Lowest level of a quantum-well structure with 100 meV barriers

In this cross-section the outer rectangles reach to infinity. The inner columns are 4, 3 and 4 nm wide, and the inner rows, from the top, 3 and 6 nm high.

  1    2    3    4    5
  6   [7]   8   [9]  10
[11] [12] [13] [14] [15]
 16   17  [18]  19   20

Brackets mark the well material, with V = 0 and effective mass m = 0.35. Elsewhere V = 100 meV and m = 0.4. Bound the lowest level E of −∇·c∇ + V in the plane, where c = (38.1/m) meV·nm², and its binding energy below the continuum of the quantum wells. Where is the coarse lower bound's slack?

Bounds, including those on the binding energy, are rounded outwards (lower ones down, upper ones up). Gaps and binding energies come from the printed bounds.

In meV and nm, c = 108.9 in the well and 95.25 outside. Motion along any one column or row costs at least that line's one-dimensional lowest level ε.

line | well widths | ε ≥
column 1, 6, 11, 16 | 6 nm | 15.6
column 2, 7, 12, 17 | 9 nm | 8.4
column 3, 8, 13, 18 | unbounded | 0
column 4, 9, 14, 19 | 9 nm | 8.4
column 5, 10, 15, 20 | 6 nm | 15.6
row 1, 2, 3, 4, 5 | no well | 100
row 6, 7, 8, 9, 10 | 4 nm and 4 nm | 25.8
row 11, 12, 13, 14, 15 | unbounded | 0
row 16, 17, 18, 19, 20 | 3 nm | 37.4

The outermost lines put the continuum's edge between 15.6848 and 15.6849. With ε as the potential along the other axis, and the smaller c throughout, the adiabatic bound is E ≥ 8.1 by columns and 10.1 by rows. Hard walls around a 6 nm strip give E ≤ 108.9×π²/36 ≤ 29.9, too high to show binding.

Hersch's method gives each shared border its own number p, and adds p∫ψ² over that border to the energy on one side and −p∫ψ² on the other, which changes nothing in total. Each rectangle then separates into intervals with these Robin coefficients at their ends (c∂ψ/∂n + pψ = 0), and E is at least the lowest rectangle's level. The table gives each interval's two coefficients and its ground state, with rounded constants and coordinates measured within the rectangle, and adds up the exact levels, each rounded down.

rectangle | x ends: ground state | y ends: ground state | level ≥
1 | (open, −65): exp(0.682x) | (−63, open): exp(−0.661y) | 100 − 44.4 − 41.7 = 13.9
2 | (65, 53): cos(0.463x − 0.97) | (−101, open): exp(−1.06y) | 100 + 20.4 − 107.1 = 13.3
3 | (−53, −53): cosh(0.708x − 1.1) | (−61, open): exp(−0.640y) | 100 − 47.8 − 39.1 = 13.1
4 | (53, 65): cos(0.463x − 0.88) | (−101, open): exp(−1.06y) | 100 + 20.4 − 107.1 = 13.3
5 | (−65, open): exp(−0.682x) | (−63, open): exp(−0.661y) | 100 − 44.4 − 41.7 = 13.9
6 | (open, −48): exp(0.504x) | (−77, 63): cosh(0.810(3−y) + 1.1) | 100 − 24.2 − 62.5 = 13.3
7 | (48, 49): cos(0.412x − 0.82) | (−33, 101): sinh(0.213(3−y) + 0.23) | 18.4 − 5.0 = 13.4
8 | (−49, −49): cosh(0.672x − 1.0) | (−64, 61): cosh(0.672(3−y) + 1.9) | 100 − 43.1 − 43.1 = 13.8
9 | (49, 48): cos(0.412x − 0.83) | (−33, 101): sinh(0.213(3−y) + 0.23) | 18.4 − 5.0 = 13.4
10 | (−48, open): exp(−0.504x) | (−77, 63): cosh(0.810(3−y) + 1.1) | 100 − 24.2 − 62.5 = 13.3
11 | (open, −15): exp(0.138x) | (90, 77): sin(0.372y + 0.42) | −2.1 + 15.0 = 12.9
12 | (15, −3): cos(0.144x − 0.76) | (73, 33): sin(0.316y + 0.44) | 2.2 + 10.8 = 13.0
13 | (3, 3): cos(0.135x − 0.20) | (40, 64): sin(0.321(6−y) + 0.50) | 1.9 + 11.1 = 13.0
14 | (−3, 15): cos(0.144x + 0.19) | (73, 33): sin(0.316y + 0.44) | 2.2 + 10.8 = 13.0
15 | (−15, open): exp(−0.138x) | (90, 77): sin(0.372y + 0.42) | −2.1 + 15.0 = 12.9
16 | (open, −4): exp(0.0420x) | (open, −90): exp(0.945y) | 100 − 0.2 − 85.1 = 14.7
17 | (4, −52): cosh(0.557x + 0.076) | (open, −73): exp(0.766y) | 100 − 29.6 − 56.0 = 14.4
18 | (52, 52): cos(0.505x − 0.76) | (open, −40): exp(0.367y) | 27.7 − 14.7 = 13.0
19 | (−52, 4): cosh(0.557(4−x) + 0.076) | (open, −73): exp(0.766y) | 100 − 29.6 − 56.0 = 14.4
20 | (−4, open): exp(−0.0420x) | (open, −90): exp(0.945y) | 100 − 0.2 − 85.1 = 14.7

Hence E ≥ 12.9, set by rectangles 11 and 15. Subdividing tightens this. Each row below uses the optimal p on its grid for the lower bound, and Rayleigh–Ritz with piecewise biquadratic functions for the upper one. Those end in exponential tails.

parts per inner side | per open side | numbers p | lower | upper | gap/binding | time
1 | 1 | 31 | 13.15 | 14.34 | 57% | 10 ms
2 | 2 | 142 | 13.44 | 13.66 | 11% | 30 ms
4 | 4 | 604 | 13.556 | 13.613 | 2.7% | 70 ms
8 | 8 | 2488 | 13.592 | 13.608 | 0.77% | 0.3 s
16 | 17 | 10676 | 13.6032 | 13.6069 | 0.18% | 2.3 s

It binds by 2.0779 to 2.0817 meV (the table divides by the first), where the adiabatic bound allows 5.6 and the certificate 2.8.

With undivided rectangles, the best p makes all 20 levels equal, and their Lagrange multipliers act as probabilities. On the best trial state the 20 inequalities have a total slack of 13.6069 − 13.15 ≈ 0.46. The shares, uncertified, are:

rectangle | multiplier | trial probability | slack
12, 14 (each) | 20.9% | 21.2% | 11.4%
13 | 20.0% | 19.9% | 13.4%
11, 15 (each) | 13.1% | 13.5% | 3.7%
7, 9 (each) | 3.0% | 2.5% | 4.2%
18 | 2.7% | 1.9% | 3.9%
8 | 0.7% | 0.9% | 4.8%
17, 19 (each) | 0.5% | 0.6% | 9.9%
6, 10 (each) | 0.4% | 0.5% | 9.0%
the other seven together | 0.7% | 0.7% | 1.4%
sum as rounded | 99.9% | 100.0% | 99.9%